Barta bounds for the 6gφ level of OH⁸⁺ at R = 4

An electron in ℝ³ has H = −½Δ − 8/r_A − 1/r_B in atomic units, with A and B fixed 4 apart. With ξ = (r_A+r_B)/4 and η = (r_B−r_A)/4, 6gφ is ρ³e^(3iφ)f(ξ)g(η), in cylindrical ρ and φ, where f has one node and g has one node. We enclose its energy E without any integral.

Bounds are rounded outwards (lower ones down, upper ones up). Gaps come from the printed bounds.

For E = −(1/8)p², 2r_Ar_B(H−E) acts on fg as the sum of
X = −(ξ²−1)∂² − 8ξ∂ + p²(ξ²−1) − 36ξ and Y = −(1−η²)∂² + 8η∂ + p²(1−η²) − 28η.
X's second eigenvalue α and Y's second β grow with p and cancel at 6gφ, so α + β ≥ 0 at some p proves E ≥ −(1/8)p². Barta's inequality, applied between the nodes, keeps them within the ranges of Xf/f and Yg/g for trial functions with the right numbers of nodes. These ratios have poles unless Xf and Yg vanish at the nodes.

From below, take p = 2.93, t = (ξ−1)/(ξ+1) in [0,1), and f = (ξ+1)^(2.15) e^(−2.93ξ)h(t). Then Xf/f has the term (5.86×6.15 − 36)ξ ≥ 0.039, and the rest is −21.199 − 11.0725t − [t(1−t)²h″ + (4 − 9.42t − 6.3t²)h′]/h. Put h = (t−0.351)exp(∫v dt) with v ≈ 0.2793, which makes Xf vanish at 0.351. That makes the rest
−10.9202 − 1.2983t + 1.3570t² − 0.0780t³,
whose turning and end values are −10.9202 at t = 0, −11.2399 at 0.50 and −10.9395 at 1. Adding the ξ term's 0.039, α ≥ −11.201.
Put g = (η−0.52)exp(∫v dη) with v = ℓ + (η−0.52)(0.07), where ℓ ≈ 2.8509 has the least degree that makes Yg vanish at 0.52. Then Yg/g = 8.5849 − 28η − 8.5849η² − (1−η²)(7.9913 + 0.3940η + 0.0049η²) + 8η(2.8145 + 0.07η) − (−10.8249 − 5.7018η − 0.14η²), the last bracket coming from differentiating the factor (η−0.52). That is
11.4185 − 0.1765η + 0.1015η² + 0.3940η³ + 0.0049η⁴,
whose turning and end values are 11.3073 at η = −1, 11.4833 at −0.48, 11.3854 at 0.31 and 11.7425 at 1. So β ≥ 11.307, α + β ≥ 0.106, and E ≥ −(1/8)(2.93)² ≥ −1.0732. Here and below, coefficients are shown rounded, but each step and value uses the exact ones.

From above, take p = 2.907, and f = (ξ+1)^(2.191) e^(−2.907ξ)h(t). Then Xf/f has the term (5.814×6.191 − 36)ξ ≤ −0.005526, and the rest is −21.5025 − 11.3735t − [t(1−t)²h″ + (4 − 9.246t − 6.382t²)h′]/h. Put h = (t−0.3551)exp(∫v dt) with v ≈ 0.2979, which makes Xf vanish at 0.3551. That makes the rest
−11.4298 − 1.3455t + 1.4831t² − 0.0888t³,
whose turning and end values are −11.4298 at t = 0, −11.7438 at 0.47 and −11.3809 at 1. Adding the ξ term's −0.005526, α ≤ −11.386.
Put g = (η−0.518)exp(∫v dη) with v = ℓ + (η−0.518)(0.029), where ℓ ≈ 2.8319 has the least degree that makes Yg vanish at 0.518. Then Yg/g = 8.4506 − 28η − 8.4506η² − (1−η²)(7.9635 + 0.1634η + 0.0008η²) + 8η(2.8168 + 0.029η) − (−10.8758 − 5.6637η − 0.058η²)
= 11.3629 + 0.0350η − 0.1979η² + 0.1634η³ + 0.0008η⁴,
whose turning and end values are 10.9674 at η = −1, 11.3646 at 0.10, 11.3466 at 0.70 and 11.3642 at 1. So β ≤ 11.365, α + β ≤ −0.021, and E ≤ −(1/8)(2.907)² ≤ −1.0563.

At p = 2.93, α's floor −11.201 becomes −16.64 with the node 0.351 at 0.341 and −13.09 with the node 0.351 at 0.361. At p = 2.93, β's floor 11.307 becomes 6.69 with the node 0.52 at 0.47, 6.94 with the node 0.52 at 0.57 and 10.45 without the coefficient 0.07. Without (ξ+1)^(2.15), Xf/f would fall like −12.56ξ and give no bound.

Tuning p, the nodes and the polynomials in the two exponents, of the listed degrees in t and η, gives these bounds on E. It starts from a fit to the finite-difference results below. The slack is how far the floors lie under α and β at the true p.
degrees | lower | upper | gap/(−E) | slack under α, β | time
1, 1 | −1.080 | −1.056 | 2.3% | 0.04, 0.5 | 70 ms
1, 2 | −1.0669 | −1.0578 | 0.86% | 0.04, 0.07 | 90 ms
2, 3 | −1.06469 | −1.06417 | 0.049% | 0.006, 0.01 | 80 ms
2, 4 | −1.06447 | −1.06420 | 0.025% | 0.006, 0.0009 | 80 ms
3, 5 | −1.064308 | −1.064287 | 0.0020% | 5×10⁻⁵, 0.0002 | 0.1 s
4, 7 | −1.06430193 | −1.06430154 | 3.7×10⁻⁵% | 8×10⁻⁶, 2×10⁻⁶ | 0.1 s

Finite differences, uncertified, give E ≈ −1.06430 and α = −β ≈ −11.40, with f vanishing at t ≈ 0.354 and g vanishing at η ≈ 0.518.